Lower bounds from spin-reflection positivity for a C₁₁H₁₁ radical with one hexagon in the Pariser–Parr–Pople model

The molecule is C₁₁H₁₁, with the SMILES [CH2]c1ccc(C(=C)C=C)cc1. Its 11 carbons, numbered in that order, have one π orbital each, and the 11 bonds are 1–2–…–7, 8–9, 10–11, 2–11, 5–10 and 6–8. The Hamiltonian is H = −t Σ hᵢⱼ + U Σ nᵢ↑nᵢ↓ + Σ Vᵢⱼ(nᵢ − 1)(nⱼ − 1), where hᵢⱼ = Σσ (c†ᵢσ cⱼσ + h.c.) hops along a bond. Here t = 2.4 eV and U = 11.26 eV. The geometry is idealized as flat, with bonds of 1.4 Å, regular rings, radial bonds from the rings and 120° angles in the chains; 4–5–6–8 and 5–6–8–9 are trans. The last sum has each pair of atoms once. At r Å apart, Vᵢⱼ is Ohno's form U/√(1 + (Ur/14.4)²) rounded to 0.01 eV, which at the shortest distances gives 7.59 eV at 1.40 Å, 5.25 eV at 2.425 Å and 4.68 eV at 2.80 Å.

E(M) is the lowest energy of this finite lattice model with 11 π electrons and Sᶻ = M, that is, with total spin at least M. We certify these energies and the spin gap.

Bounds are rounded outwards (lower ones down, upper ones up), unless marked ≈. Differences and percentages come from the printed numbers, and errors marked < are rounded up.

Atoms 1, 3, 5, 7, 8 and 11 form one sublattice, against five in the other, and we start from half the difference, M = 1/2. Exchange particles and holes for the down spins, with a sign on one sublattice. A state becomes a 462×462 matrix W, indexed by the occupations a of six up electrons and b of six down holes. H acts as L(W) = TW + WT + D∘W, where T is the spinless hopping, ∘ multiplies entries, and D(a, b) = ½Σᵢⱼ Vᵢⱼ(aᵢ − bᵢ)(aⱼ − bⱼ) with Vᵢᵢ = 11.26 eV. Moving one electron from atom 1 to 2 costs D = 11.26 − 7.59 = 3.67 eV. The matrix V has no eigenvalue below 1.67 eV, so the cross term −a·Vb is minus a Gram matrix.

Replacing a Hermitian W by |W| can't raise that term and changes no other, so some lowest state has W₀ ⪰ 0 (Lieb). If W ≻ 0 and L(W) ⪰ eW, then E(1/2) tr(W₀W) = tr(W₀L(W)) ≥ e tr(W₀W). This matrix form of Barta's bound needs only 462×462 factorizations for 213,444 amplitudes. The Hückel levels are ±5.402, ±4.308, ±2.786, ±2.400, ±1.447 and 0 eV. W = 1 has L(W) = 2T, so the lowest six give e ≈ 2×(−16.343) = −32.686 eV. The best determinant found gives −21.98792 eV and a converged Lanczos vector −23.45429 eV. Errors below are measured from the latter, as shares of the correlation energy between the two, 1.46637 eV.

The matrix exp(−βT) is a projected spin-density-wave state, and multiplying its entries by exp(−gD), a Jastrow factor, keeps it positive (β and g are in 1/eV). With tr W² = 1 and δ = 10⁻⁷ added to the diagonal, the largest e and the Rayleigh quotient bracket E(1/2) (a dash is below −100):

β | g = 0 | g = 0.02 | g = 0.05 | g = 0.07 | g = 0.1
0.3 | [−32.8, −20.8] | [−25.9, −20.6] | [−25.2, −20.0] | [−25.5, −19.4] | [−26.0, −18.5]
0.5 | [–, −22.1] | [−70, −22.4] | [−26.8, −22.47] | [−24.33, −22.3] | [−25.0, −21.8]
0.7 | [–, −22.1] | [–, −22.59] | [−41, −22.98] | [−26.3, −23.04] | [−25.1, −22.87]
1.5 | [–, −21.6] | [–, −22.2] | [−72, −22.95] | [−55, −23.18] | [−42, −23.26]
3 | [–, −21.4] | [–, −22.1] | [–, −22.86] | [–, −23.11] | [–, −23.23]
10 | [–, −21.4] | [–, −22.1] | [–, −22.84] | [–, −23.11] | [–, −23.22]

The best lower bound here, at β = 0.5 and g = 0.07, errs by 60%, and the best upper bound, at β = 1.5 and g = 0.1, by 13%. The latter state's own lower bound is worse than that of W = 1. Lanczos vectors grown from W = 1 needn't be positive, so δ is tuned for their lower bounds.

steps | least eigenvalue of W | δ | E(1/2) ≥ | error | E(1/2) ≤ | error
4 | −0.04 | 0.1 | −27.49 | 275% | −18.677 | 326%
8 | −0.01 | 0.1 | −24.81 | 92% | −22.877 | 39%
12 | −0.02 | 0.1 | −26.85 | 232% | −23.370 | 5.7%
16 | −0.001 | 0.03 | −26.38 | 200% | −23.4452 | 0.62%
24 | −10⁻⁴ | 0.001 | −24.35 | 61% | −23.45417 | 0.0082%
32 | −2×10⁻⁵ | 10⁻⁴ | −23.500 | 3.1% | −23.45429 | <0.0007%

After 100 Lanczos steps, W's eigenvalues begin 0.929, 0.204, 0.151, 0.137 and 0.112, and three of the 462 are below 10⁻⁷. With δ = 10⁻⁹ it proves −23.45430 ≤ E(1/2) ≤ −23.45429 eV, in 3.4 s. Other sectors go the same way.

M | size of W | free electrons | E(M) ≥ | E(M) ≤ | E(M) − E(M − 1)
1/2 | 462 | −32.686 | −23.4543 | −23.4542 | –
3/2 | 330 | −29.792 | −21.2995 | −21.2994 | [2.1547, 2.1549]
5/2 | 165 | −24.992 | −17.7226 | −17.7225 | [3.5768, 3.5770]
7/2 | 55 | −19.420 | −13.5025 | −13.5024 | [4.2200, 4.2202]
9/2 | 11 | −10.804 | −7.2345 | −7.2344 | [6.2679, 6.2681]
11/2 | 1 | 0.000 | 0.0000 | 0.0000 | [7.2344, 7.2345]

So the ground state is a doublet, and the lowest state of higher spin is 2.1547 to 2.1549 eV above it, against 2.894 eV for free electrons.